The vertical singlet–triplet gap of trans-crotonaldehyde, by partitioning

trans-Crotonaldehyde, C₄H₆O, has the SMILES C/C=C/C=O, whose order numbers its heavy atoms. Its heavy atoms are held planar, with these (x, y, z) in Å and their images under x → −x: C1 (0, −0.27, 1.75), C2 (0, 0.33, 0.38), C3 (0, −0.36, −0.78), C4 (0, 0.34, −2.07), O5 (0, −0.22, −3.16), H on C1 (−0.88, 0.06, 2.32), H on C1 (0, −1.36, 1.72). The other hydrogens lie on the outer bisectors, with C–H = 1.09 Å. π means odd in x. Ĥ is the Coulomb Hamiltonian of 6 π electrons (32 more are frozen) in 6 orbitals: π₁² π₂² π₃² of Hartree–Fock (RHF) in cc-pVDZ, and the 3 virtual π combinations closest to the STO-3G space. Its rounded integrals define a finite-basis problem, not the continuum one. Energies are in mEh, with totals counted from E(RHF) = −229.820 Eh. The Fock levels are π₁ −588 (48% on C1), π₂ −523 (51% on O5), π₃ −376 (43% on C3), π₄ 174 (36% on C2), π₅ 354 (34% each on C3 and C4) and π₆ 627 (48% each on C1 and H). Percentages are uncertified weights of orbitals on atoms (all H together) and, below, of vectors in excitations i → a of the RHF determinant (only the largest are listed). The active orbitals are then relaxed to minimize the mean energy of the two states below (CASSCF), and keep their names.

Bound G = E(triplet) − E(singlet) between the lowest states of each spin in these orbitals (labels in Cs), from growing sets of perturbatively selected configurations. Bounds are rounded outwards. Widths are taken from the printed bounds; other table entries, intermediate steps and diagnostics use unrounded values.

As an exception, the bounds on G come from the printed bounds on the two energies. The Ritz bound U is rounded up.

Each set starts from the heaviest configuration in its spin's lowest state, as found by an untimed diagonalization. The kept configurations give a Ritz bound U, with residual r. Replacing Ĥ's block among the others by anything smaller gives a lower bound, as a small Schur complement. Two choices are a flat floor q, and a scaled diagonal U + κ(D − U), with D each configuration's mean energy. The best q and κ are found from that whole block, and proved by Cholesky factorizations. For small r, the scaled bound is usually about U − e₂/κ, where e₂ = Σr²/(D − U) is the second-order correction.

The singlet (175 ¹A′ states) starts from RHF's occupations. Its largest second-order terms are 10.4 (π₃² → π₄²), 8.10 (π₂ π₃ → π₄ π₅) and 8.02 (π₂² → π₄²). With a residual norm of 239.78 and q = 243, the flat bound is 123.15 − √(119.85² + 239.78²) ≈ −145.0.
kept | ms | U | ‖r‖ | q | flat bound | e₂ | κ | scaled bound | state that limits κ
1 | 6 | 3.4 | 240 | 243 | −145.0 | 56.5 | 0.35 | −115.3 | 25% π₂ π₃ → π₄²
3 | 6 | −13.0 | 227 | 279 | −142.2 | 45.0 | 0.44 | −104.1 | 29% π₂ π₃ → π₄²
9 | 6 | −47.5 | 142 | 293 | −106.7 | 16.1 | 0.55 | −77.8 | 14% π₁ π₃ → π₄ π₅
21 | 6 | −60.6 | 88.6 | 471 | −76.7 | 4.87 | 0.59 | −69.4 | 11% π₂ π₃ → π₄ π₆
43 | 7 | −64.2 | 58.0 | 494 | −71.2 | 1.55 | 0.65 | −66.9 | 15% π₁ π₂ π₃ → π₄ π₅ π₆
79 | 8 | −65.78 | 25.1 | 733 | −66.64 | 0.274 | 0.67 | −66.21 | 18% π₁ π₂ π₃ → π₄² π₆
With 43 kept, the scaled bound is 0.82 under the uncertified −66.078, and the flat one 5.1. Plain U − e₂ is no bound: with 1 kept it gives −53.1, above that −66.078.

The triplet (189 ³A′ states) starts from π₃ → π₄. Left outside is a state that is 65% π₂ → π₄, too low for a useful κ. With a residual norm of 224.82 and q = 171, the flat bound is 173.57 − √(2.57² + 224.82²) ≈ −51.3.
kept | ms | U | ‖r‖ | q | flat bound | e₂ | κ | scaled bound | state that limits κ
1 | 3 | 176.2 | 225 | 171 | −51.3 | – | – | – | 65% π₂ → π₄
3 | 7 | 130.9 | 208 | 229 | −37.2 | 46.4 | 0.32 | 25.7 | 50% π₂ → π₄
11 | 6 | 97.4 | 144 | 270 | 12.0 | 17.8 | 0.54 | 65.5 | 23% π₂ → π₄
23 | 7 | 83.4 | 93.0 | 688 | 68.4 | 5.50 | 0.58 | 73.5 | 12% π₂ π₃ → π₄ π₆
47 | 8 | 79.2 | 56.5 | 810 | 74.5 | 1.77 | 0.62 | 76.2 | 19% π₁ π₂ → π₄ π₆
86 | 11 | 77.87 | 33.7 | 827 | 76.23 | 0.592 | 0.68 | 76.96 | 21% π₁ π₂ → π₅ π₆
With 47 kept, the scaled bound is 1.0 under the uncertified 77.232, and the flat one 2.7. Plain U − e₂ is no bound: with 3 kept it gives 84.5, above that 77.232. Ignoring the signs outside the kept 47, as Gershgorin's discs do, would cut κ from 0.62 to 0.15.

Row by row, with the better lower bound, G lies in [−54.7, 291.5], [38.7, 235.0], [113.0, 175.2], [134.1, 152.8], [140.4, 146.1] and [142.74, 144.08]. The last is [3.884, 3.921] eV, with a width of 0.94% of the uncertified |G| = 143.3 mEh. In this space the singlet is lower, as row 2 is the first to show.

Varying C2–C3 (moving its two sides rigidly), with new orbitals and about 45% kept:
C2–C3 | singlet | energy | triplet | energy | G
1.20 Å | ¹A′, 92% RHF's occupations | [−32.71, −32.20] | ³A′, 68% π₃ → π₄ | [152.1, 154.0] | [184.30, 186.71]
1.35 Å | ¹A′, 91% RHF's occupations | [−66.21, −65.78] | ³A′, 79% π₃ → π₄ | [76.96, 77.87] | [142.74, 144.08]
1.50 Å | ¹A′, 88% RHF's occupations | [−47.06, −46.70] | ³A′, 84% π₃ → π₄ | [54.99, 55.56] | [101.69, 102.62]
1.60 Å | ¹A′, 86% RHF's occupations | [−21.26, −20.94] | ³A′, 86% π₃ → π₄ | [58.88, 59.32] | [79.82, 80.58]

So G falls at each step from 1.20 Å to 1.60 Å.